The Neumann gap of a polyomino of 23 squares

· · · · · A ·
· · B C D E ·
F G H I J K ·
L M · N · O P
Q R · S · T ·
U · · · · V W

With ∂ψ/∂n = 0 on the boundary of these 23 unit squares, the continuum −∇² has λ₁ = 0. Bound λ₂. How good are the upper bounds from its area and moments?

Bounds are rounded outwards (lower ones down, upper ones up). Widths and ratios come from the printed bounds.

Let m be the mean of ψ on a square. Over adjacent pairs, Σ(m − m′)² ≤ ∫|∇ψ|², and the variance within the squares is at most ∫|∇ψ|²/π². Adding the variances between and within them gives 1/λ₂ ≤ 1/a + 1/π², where a is the gap of the squares' graph Laplacian.

Dropping BH, DJ, EK, LM and QR leaves a tree. Join every pair of squares by its path. By Cauchy–Schwarz, 23/a is at most the largest total length of the paths through one link.

link | smaller side | sizes | each side's summed distances to it | total length
HI | FGHLMQRU | 8, 15 | 20, 40 | 8×15 + 15×20 + 8×40 = 740
GH | FGLMQRU | 7, 16 | 13, 55 | 7×16 + 16×13 + 7×55 = 705
IJ | JKOPTVW | 7, 16 | 18, 43 | 7×16 + 16×18 + 7×43 = 701
JK | KOPTVW | 6, 17 | 12, 59 | 6×17 + 17×12 + 6×59 = 660
KO | OPTVW | 5, 18 | 7, 76 | 5×18 + 18×7 + 5×76 = 596
CI | ABCDE | 5, 18 | 7, 56 | 5×18 + 18×7 + 5×56 = 496
FG | FLQU | 4, 19 | 6, 74 | 4×19 + 19×6 + 4×74 = 486
OT | TVW | 3, 20 | 3, 95 | 3×20 + 20×3 + 3×95 = 405
FL | LQU | 3, 20 | 3, 93 | 3×20 + 20×3 + 3×93 = 399
CD | ADE | 3, 20 | 3, 75 | 3×20 + 20×3 + 3×75 = 345
TV | VW | 2, 21 | 1, 115 | 2×21 + 21×1 + 2×115 = 293
LQ | QU | 2, 21 | 1, 113 | 2×21 + 21×1 + 2×113 = 289
DE | AE | 2, 21 | 1, 95 | 2×21 + 21×1 + 2×95 = 253
GM | MR | 2, 21 | 1, 81 | 2×21 + 21×1 + 2×81 = 225
IN | NS | 2, 21 | 1, 65 | 2×21 + 21×1 + 2×65 = 193
VW | W | 1, 22 | 0, 136 | 22 + 136 = 158
QU | U | 1, 22 | 0, 134 | 22 + 134 = 156
AE | A | 1, 22 | 0, 116 | 22 + 116 = 138
MR | R | 1, 22 | 0, 102 | 22 + 102 = 124
OP | P | 1, 22 | 0, 100 | 22 + 100 = 122
NS | S | 1, 22 | 0, 86 | 22 + 86 = 108
BC | B | 1, 22 | 0, 80 | 22 + 80 = 102

So a ≥ 23/740 and λ₂ ≥ 0.0309. The full Laplacian has the diagonal (1, 2, 3, 3, 3, 2, 3, 3, 4, 3, 3, 3, 3, 2, 3, 1, 3, 2, 1, 2, 1, 2, 1). With 0.0627 taken off it, the pivots are 0.937, 1.94, 2.42, 2.52, 1.47, 1.94, 2.42, 1.88, 2.60, 1.80, 1.24, 2.27, 1.64, 1.22, 2.00, 0.438, 2.27, 0.439, −0.153, 2.22, 0.477, 1.07, 0.00064. Only S's is negative, so a > 0.0627 and λ₂ ≥ 0.0623. From above, try a bilinear ψ with these corner values:

  ·   ·   ·   ·   ·   7   7   ·
  ·   ·  −4  −2   2   6   7   ·
−15 −14  −7  −3   2   6   8   ·
−16 −15 −11  −2   1  10  13  15
−18 −17 −17   0  −1  17  16  15
−19 −19 −18   0   0  20  21  23
−20 −20   ·   ·   ·  22  23  23

Summed from A to W, ∫|∇ψ|² = (4 + 82 + 124 + 96 + 16 + 12 + 228 + 292 + 100 + 292 + 160 + 30 + 136 + 22 + 172 + 24 + 16 + 16 + 4 + 100 + 6 + 30 + 16)/6 = 989/3, ∫ψ² = (1642 + 616 + 64 + 624 + 1648 + 8106 + 5082 + 1330 + 58 + 952 + 3160 + 9816 + 8164 + 16 + 7138 + 7842 + 11998 + 11350 + 4 + 12370 + 13692 + 16656 + 18232)/36 = 35140/9 and ∫ψ = −9/4. Without its mean, ψ gives λ₂ ≤ 0.0845. On triangles of diameter h, Crouzeix–Raviart elements with Liu's correction, and conforming linear ones, give these lower and upper bounds:

h | edges | lower | upper | width/upper | time
1 | 157 | 0.0678 | 0.0854 | 21% | 10 ms
1/2 | 590 | 0.0725 | 0.0797 | 9.0% | 30 ms
1/4 | 2284 | 0.0745 | 0.0775 | 3.9% | 60 ms
1/8 | 8984 | 0.0754 | 0.0766 | 1.6% | 0.5 s (also bounding λ₃ to λ₆)

From the picture's lower left corner, the centroid is (7/2, 129/46), the variances of x and y are 1151/276 and 12913/6348, and their covariance is 6/23. So x, less its mean, gives λ₂ ≤ 0.240, which is 3.1 times the table's 0.0766. The disc of equal area (Szegő–Weinberger) gives 1.8412²π/23 ≤ 0.464, or 6.1 times.